Where Temple's bound loses for ¹Σ⁺, ³Σ⁺ and ³Π in BeH₃⁵⁺ (line with spacings R, 3R/2 and R, R = 1.25 bohr)

Two electrons move in the continuum around fixed nuclei: H(1), Be, H(2) and H(3) lie on a line in that order, with spacings R, 3R/2 and R, where R = 1.25. In atomic units Ĥ = h₁ + h₂ + 1/r₁₂, with h = −∇²/2 − 1/r_H(1) − 4/r_Be − 1/r_H(2) − 1/r_H(3). Energies omit the nuclear repulsion, 1/1.25 + 4/1.25 + 4/1.875 + 1/3.125 + 4/3.125 + 1/4.375 ≈ 7.962. The point group is C∞v, of whose rotations about the z axis only multiples of 45° are used to sort the states. In each of the sectors ¹Σ⁺ (totally symmetric), ³Σ⁺ and ³Π (transforming like x), the levels are E₀ ≤ E₁ ≤ …, with each multiplet counted once. How is a trial function's residual spread over kinetic energy, and what does weighting it gain?

Bounds are rounded outwards (lower ones and ρ down, upper ones up), and gaps and percentages come from the printed numbers. Gaps, w and w·m are rounded up, and shares of ‖r‖² down.

Certified lower bounds on the levels of h include −9.657 (1σ), −3.961 (2σ), −3.700 (3σ), −3.447 (1π), −2.875 (4σ), −2.238 (2π) and −1.883 (3π). Their sums bound the levels of Ĥ, as the repulsion is positive. Bazley's projection, 1/r₁₂ ≥ (Q r₁₂ Q)⁻¹ with Q spanned by the pairs of 33 orbitals, restores part of it:

sector | some low configurations without repulsion | Bazley's E₀ ≥ | Bazley's E₁ ≥
¹Σ⁺ | (1σ)² −19.314, 1σ 2σ −13.618, 1σ 3σ −13.357 | −17.148 | −12.773
³Σ⁺ | 1σ 2σ −13.618, 1σ 3σ −13.357, 1σ 4σ −12.532 | −12.818 | −12.632
³Π | 1σ 1π −13.104, 1σ 2π −11.895, 1σ 3π −11.540 | −12.217 | −11.394

For a normalized ψ of K symmetrized correlated Gaussians, λ = ⟨Ĥ⟩ is an upper bound and r = (Ĥ − λ)ψ is the residual. If λ < ρ ≤ E₁, then (Ĥ − E₀)(Ĥ − ρ) ≥ 0, which gives Temple's E₀ ≥ λ − ‖r‖²/(ρ − λ). Even with half its kinetic energy, h is certified to stay above −19.8. So with T the electrons' kinetic energy and any s > 0, Ĥ + c ≥ (T + s)/2 for c = 39.6 + s/2. Dividing the product by Ĥ + c discounts the residual's short wavelengths, and gives the weighted bound E₀ ≥ λ − μ(ρ + c)/(ρ − λ) for a certified μ ≥ 2⟨r|(T + s)⁻¹|r⟩. Both norms are rounded up far enough to cover the rounding of λ.

Both norms come from m(t) = ⟨r|exp(−tT)|r⟩, in which kinetic energies above about 1/t are damped: ‖r‖² = m(0), and μ must be at least 2∫exp(−st)m(t)dt over t > 0. That integrand is convex, so trapezoids overestimate it, and any μ ≥ Σ w·m will do. The weight w is exp(−st) times the lengths of the intervals beside t, with 2/s for the unbounded one. Each sector's first table has m for several bases, and that sum for the largest, all rounded up. Its second compares some smaller bases' gaps with their error, estimated by the height δ of their λ above the best one.

¹Σ⁺ has ρ = −12.773, s = 10 and c = 44.6:

t | m, K = 8 | m, K = 32 | m, K = 128 | w | w·m
0 | 39.4 | 7.12 | 1.37 | 2.00×10⁻⁷ | 2.74×10⁻⁷
2×10⁻⁷ | not computed | not computed | 0.167 | 1.00×10⁻⁶ | 1.67×10⁻⁷
1×10⁻⁶ | not computed | not computed | 0.0319 | 4.80×10⁻⁶ | 1.54×10⁻⁷
5×10⁻⁶ | not computed | 1.21 | 0.00803 | 1.90×10⁻⁵ | 1.53×10⁻⁷
2×10⁻⁵ | not computed | 0.461 | 0.00303 | 9.50×10⁻⁵ | 2.88×10⁻⁷
0.0001 | 9.20 | 0.148 | 0.000888 | 0.000480 | 4.27×10⁻⁷
0.0005 | 2.09 | 0.0343 | 0.000218 | 0.00190 | 4.15×10⁻⁷
0.002 | 0.634 | 0.0102 | 5.93×10⁻⁵ | 0.00932 | 5.53×10⁻⁷
0.01 | 0.127 | 0.00258 | 1.11×10⁻⁵ | 0.0435 | 4.83×10⁻⁷
0.05 | 0.0300 | 0.000454 | 1.45×10⁻⁶ | 0.116 | 1.69×10⁻⁷
0.2 | 0.00594 | 5.95×10⁻⁵ | 1.91×10⁻⁷ | 0.0474 | 9.06×10⁻⁹

The sum is at most 3.10×10⁻⁶. With μ = 3.10×10⁻⁶ and λ = −16.9665813 the gap is 3.10×10⁻⁶·31.827/4.1935813 ≤ 0.0000236, against Temple's 1.37/4.1935813 ≤ 0.327. So E₀ ∈ [−16.9666049, −16.9665813].

K | λ | δ | ‖r‖² | μ | Temple gap/δ | weighted gap/δ
2 | −16.626 | 0.341 | 119 | 0.711 | 91 | 17
4 | −16.874 | 0.0926 | 83.1 | 0.201 | 219 | 17
8 | −16.953 | 0.0136 | 39.4 | 0.0276 | 693 | 15
16 | −16.9646 | 0.00198 | 18.7 | 0.00447 | 2253 | 17
32 | −16.96638 | 0.000201 | 7.12 | 0.000501 | 8447 | 19

³Σ⁺ has ρ = −12.632, s = 10 and c = 44.6:

t | m, K = 16 | m, K = 64 | m, K = 256 | w | w·m
0 | 25.5 | 6.04 | 1.11 | 1.00×10⁻⁶ | 1.11×10⁻⁶
1×10⁻⁶ | not computed | not computed | 0.0614 | 5.00×10⁻⁶ | 3.07×10⁻⁷
5×10⁻⁶ | not computed | not computed | 0.0215 | 1.90×10⁻⁵ | 4.09×10⁻⁷
2×10⁻⁵ | not computed | 0.788 | 0.00852 | 9.50×10⁻⁵ | 8.10×10⁻⁷
0.0001 | 7.90 | 0.342 | 0.00264 | 0.000480 | 1.27×10⁻⁶
0.0005 | 2.93 | 0.109 | 0.000817 | 0.00190 | 1.56×10⁻⁶
0.002 | 1.17 | 0.0349 | 0.000306 | 0.00932 | 2.86×10⁻⁶
0.01 | 0.365 | 0.00790 | 8.34×10⁻⁵ | 0.0435 | 3.63×10⁻⁶
0.05 | 0.0636 | 0.00148 | 1.44×10⁻⁵ | 0.116 | 1.68×10⁻⁶
0.2 | 0.0107 | 0.000216 | 1.87×10⁻⁶ | 0.0474 | 8.87×10⁻⁸

The sum is at most 1.38×10⁻⁵. With μ = 1.38×10⁻⁵ and λ = −12.80940 the gap is 1.38×10⁻⁵·31.968/0.17740 ≤ 0.00249, against Temple's 1.11/0.17740 ≤ 6.26. So E₀ ∈ [−12.81189, −12.80940].

K | λ | δ | ‖r‖² | μ | Temple gap/δ | weighted gap/δ
4 | −12.635 | 0.174 | 53.3 | 0.159 | 102107 | 9737
8 | −12.720 | 0.0894 | 36.1 | 0.0841 | 4589 | 342
16 | −12.780 | 0.0294 | 25.5 | 0.0466 | 5860 | 342

³Π has ρ = −11.394, s = 10 and c = 44.6 (its Gaussians also reach ³Φ, which Bazley's bound puts above −11.167):

t | m, K = 16 | m, K = 64 | m, K = 256 | w | w·m
0 | 13.9 | 2.92 | 1.09 | 1.00×10⁻⁶ | 1.09×10⁻⁶
1×10⁻⁶ | not computed | not computed | 0.0519 | 5.00×10⁻⁶ | 2.60×10⁻⁷
5×10⁻⁶ | not computed | 0.285 | 0.0171 | 1.90×10⁻⁵ | 3.25×10⁻⁷
2×10⁻⁵ | not computed | 0.112 | 0.00624 | 9.50×10⁻⁵ | 5.93×10⁻⁷
0.0001 | 1.34 | 0.0363 | 0.00223 | 0.000480 | 1.08×10⁻⁶
0.0005 | 0.461 | 0.0108 | 0.000855 | 0.00190 | 1.63×10⁻⁶
0.002 | 0.220 | 0.00464 | 0.000330 | 0.00932 | 3.08×10⁻⁶
0.01 | 0.0631 | 0.00136 | 9.54×10⁻⁵ | 0.0435 | 4.15×10⁻⁶
0.05 | 0.0125 | 0.000269 | 1.88×10⁻⁵ | 0.116 | 2.19×10⁻⁶
0.2 | 0.00248 | 4.23×10⁻⁵ | 2.44×10⁻⁶ | 0.0474 | 1.16×10⁻⁷

The sum is at most 1.46×10⁻⁵. With μ = 1.46×10⁻⁵ and λ = −12.203720 the gap is 1.46×10⁻⁵·33.206/0.809720 ≤ 0.000599, against Temple's 1.09/0.809720 ≤ 1.35. So E₀ ∈ [−12.204319, −12.203720].

K | λ | δ | ‖r‖² | μ | Temple gap/δ | weighted gap/δ
2 | −11.869 | 0.335 | 71.6 | 0.530 | 450 | 111
4 | −12.112 | 0.0917 | 51.7 | 0.152 | 785 | 77
8 | −12.178 | 0.0257 | 32.0 | 0.0397 | 1588 | 65

At most 2.72 m(t) of ‖r‖² can lie at kinetic energies T < 1/t, so the rest lies higher. That share is shown for the largest basis, using a lower bound on its ‖r‖². The table also gives the factors by which the error and the two norms fall as K grows, and the enclosure's width relative to the ionization energy (the ion's ground energy, from a separate trial function, less this level's upper bound: −9.655 + 16.966 = 7.311 for ¹Σ⁺, −9.655 + 12.809 = 3.154 for ³Σ⁺, −9.655 + 12.203 = 2.548 for ³Π).

sector | share of ‖r‖² | K | δ falls by | μ by | ‖r‖² by | width | seconds for the largest basis
¹Σ⁺ | 1 − 2.72·0.0319/1.36 ≥ 93% at T > 1000000 | 8 → 32 | 68 | 55 | 5.5 | 0.00032% | 8.3
³Σ⁺ | 1 − 2.72·0.0614/1.10 ≥ 84% at T > 1000000 | 4 → 16 | 5.9 | 3.4 | 2.1 | 0.079% | 30
³Π | 1 − 2.72·0.0519/1.07 ≥ 86% at T > 1000000 | 2 → 8 | 13 | 13 | 2.2 | 0.024% | 53